A four-state model of the dipole moment μ_z of 1,2,3-triazine, bounded by hand

1,2,3-Triazine, C₃H₃N₃, is the planar ring N–N–N–CH–CH–CH, numbered 1 to 6 in that order. The ring atoms lie on a circle in the yz plane, with z pointing from its centre to N2 and numbers increasing from +z towards +y, and outside bonds are radial. Its bonds, and their symmetric copies, are N1–N2 = 1.32, N3–C4 = 1.33, C4–C5 = 1.39 and C–H = 1.09 Å. Take the Coulomb Hamiltonian Ĥ of 6 π electrons (36 more are frozen) in 6 orbitals: π₁² π₂² π₃² of Hartree–Fock (RHF) in cc-pVDZ, and the 3 virtual π combinations closest to the STO-3G space. A is the dipole moment μ_z, Σqz over all charges q, about the centre of nuclear charge (in D).

Keep only the RHF determinant Φ and the normalized parts π₂ π₃ → π₄ π₅ of ĤΦ, π₃ → π₄ of AΦ and π₃² → π₄² of ĤΦ. In that order, rounding defines a finite model. With rows separated by semicolons, the energy above Φ's, in 0.01 Eh, is
H = [0, 10, 0, 9; 10, 78, 0, 1; 0, 0, 40, −6; 9, 1, −6, 67],
and A = −5.111 + 0.1B, with
B = [0, 0, 46, 0; 0, −15, 29, 0; 46, 29, −29, 46; 0, 0, 46, −58].
Enclose ⟨B⟩ in the lowest eigenvector ψ of H, whose eigenvalue is E₀. Bounds are rounded outwards.

The bounds on s² and 2sΔ, and the second proof's energy U, are rounded up before they are used. Widths and the percentage come from the printed numbers.

Without its first row and column, H has Gershgorin discs that start at 78 − 1 = 77, 40 − 6 = 34 and 67 − 1 − 6 = 60. By interlacing, its second eigenvalue is at least β = 34. The discs of B give −150 ≤ B ≤ 92. A trial vector with mean energy U and variance σ² is within an angle of ψ whose sine s obeys s² ≤ σ²/(σ² + (β − U)²). If B has mean b and variance Δ² in it, splitting ψ along and across it gives b − 2sΔ − s²(b + 150) ≤ ⟨B⟩ ≤ b + 2sΔ + s²(92 − b).

Φ itself has U = b = 0, σ² = 10² + 9² = 181 and Δ² = 46² = 2116. So s² ≤ 181/(181 + 34²) ≈ 0.136, 2sΔ ≤ 34.0, and ⟨B⟩ lies in [−55, 47].

First-order perturbation theory gives (1, −10/78, 0/40, −9/67), and 20 times that rounds to v = (20, −3, 0, −3). Then v·v = 418, Hv = (−57, −37, 18, −24) and Bv = (0, 45, 695, 174), so U = −957/418 ≈ −2.28947, σ² = 5518/418 − U² ≈ 7.9593, b = −657/418 ≈ −1.572 and Δ² = 515326/418 − b² ≈ 1230. So s² ≤ 7.9593/(7.9593 + 36.289²) ≈ 0.00601, 2sΔ ≤ 5.44, and ⟨B⟩ lies in [−8, 5].

Correcting each entry but the first by its residual over H_ii − U gives (20, −3 + 43.9/80.3, −18/42.3, −3 + 30.9/69.3), and 5 times that rounds to v = (100, −12, −2, −13). Then v·v = 10317, Hv = (−237, 51, −2, 29) and Bv = (−92, 122, 3712, 662), so U = −24685/10317 ≈ −2.3926529, σ² = 59615/10317 − U² ≈ 0.053539, b = −26694/10317 ≈ −2.587 and Δ² = 14240536/10317 − b² ≈ 1374. So s² ≤ 0.053539/(0.053539 + 36.393²) ≈ 4.05×10⁻⁵, 2sΔ ≤ 0.472, and ⟨B⟩ lies in [−3.07, −2.11].

A second proof needs no gap. If H + λB − L is positive, its mean in ψ gives λ⟨B⟩ ≥ L − E₀ ≥ L − U, with U = −2.39265 from the last v. Each L is just under the lowest eigenvalue of H + λB, found numerically, at the best of 12 round λ of each sign. For λ = 0.005 and L = −2.40654 that matrix is [2.40654, 10, 0.23, 9; 10, 80.33154, 0.145, 1; 0.23, 0.145, 42.26154, −5.77; 9, 1, −5.77, 69.11654]. Eliminating from the last row up, exactly but shown rounded, leaves [1.234606, 9.869785, 0.98134; 9.869785, 80.317072, 0.228482; 0.98134, 0.228482, 41.779848], then [1.211556, 9.864418; 9.864418, 80.315822], and finally 1.211556 − 9.864418²/80.315822 ≈ 5×10⁻⁶. All pivots are positive, so ⟨B⟩ ≥ (−2.40654 + 2.39265)/0.005 = −2.778.

For λ = −0.005 and L = −2.38187 that matrix is [2.38187, 10, −0.23, 9; 10, 80.45687, −0.145, 1; −0.23, −0.145, 42.52687, −6.23; 9, 1, −6.23, 69.67187]. Eliminating from the last row up, exactly but shown rounded, leaves [1.219277, 9.870823, 0.574772; 9.870823, 80.442517, −0.055581; 0.574772, −0.055581, 41.969789], then [1.211406, 9.871584; 9.871584, 80.442443], and finally 1.211406 − 9.871584²/80.442443 ≈ 3×10⁻⁶. All pivots are positive, so ⟨B⟩ ≤ (−2.38187 + 2.39265)/(−0.005) = −2.156.

The second proof's interval is 1.5 times narrower than the first proof's best. Together they put ⟨B⟩ in [−2.778, −2.156], and this model's ⟨A⟩ in [−5.3888, −5.3266] D. Diagonalization (uncertified) gives E₀ = −2.39337, a second eigenvalue of 38.8 against β = 34, and ⟨B⟩ = −2.467, of whose size the width is 25%. With all ¹A₁ states of these orbitals, ⟨A⟩ would be −4.92; the bounds cover neither the truncation nor the rounding.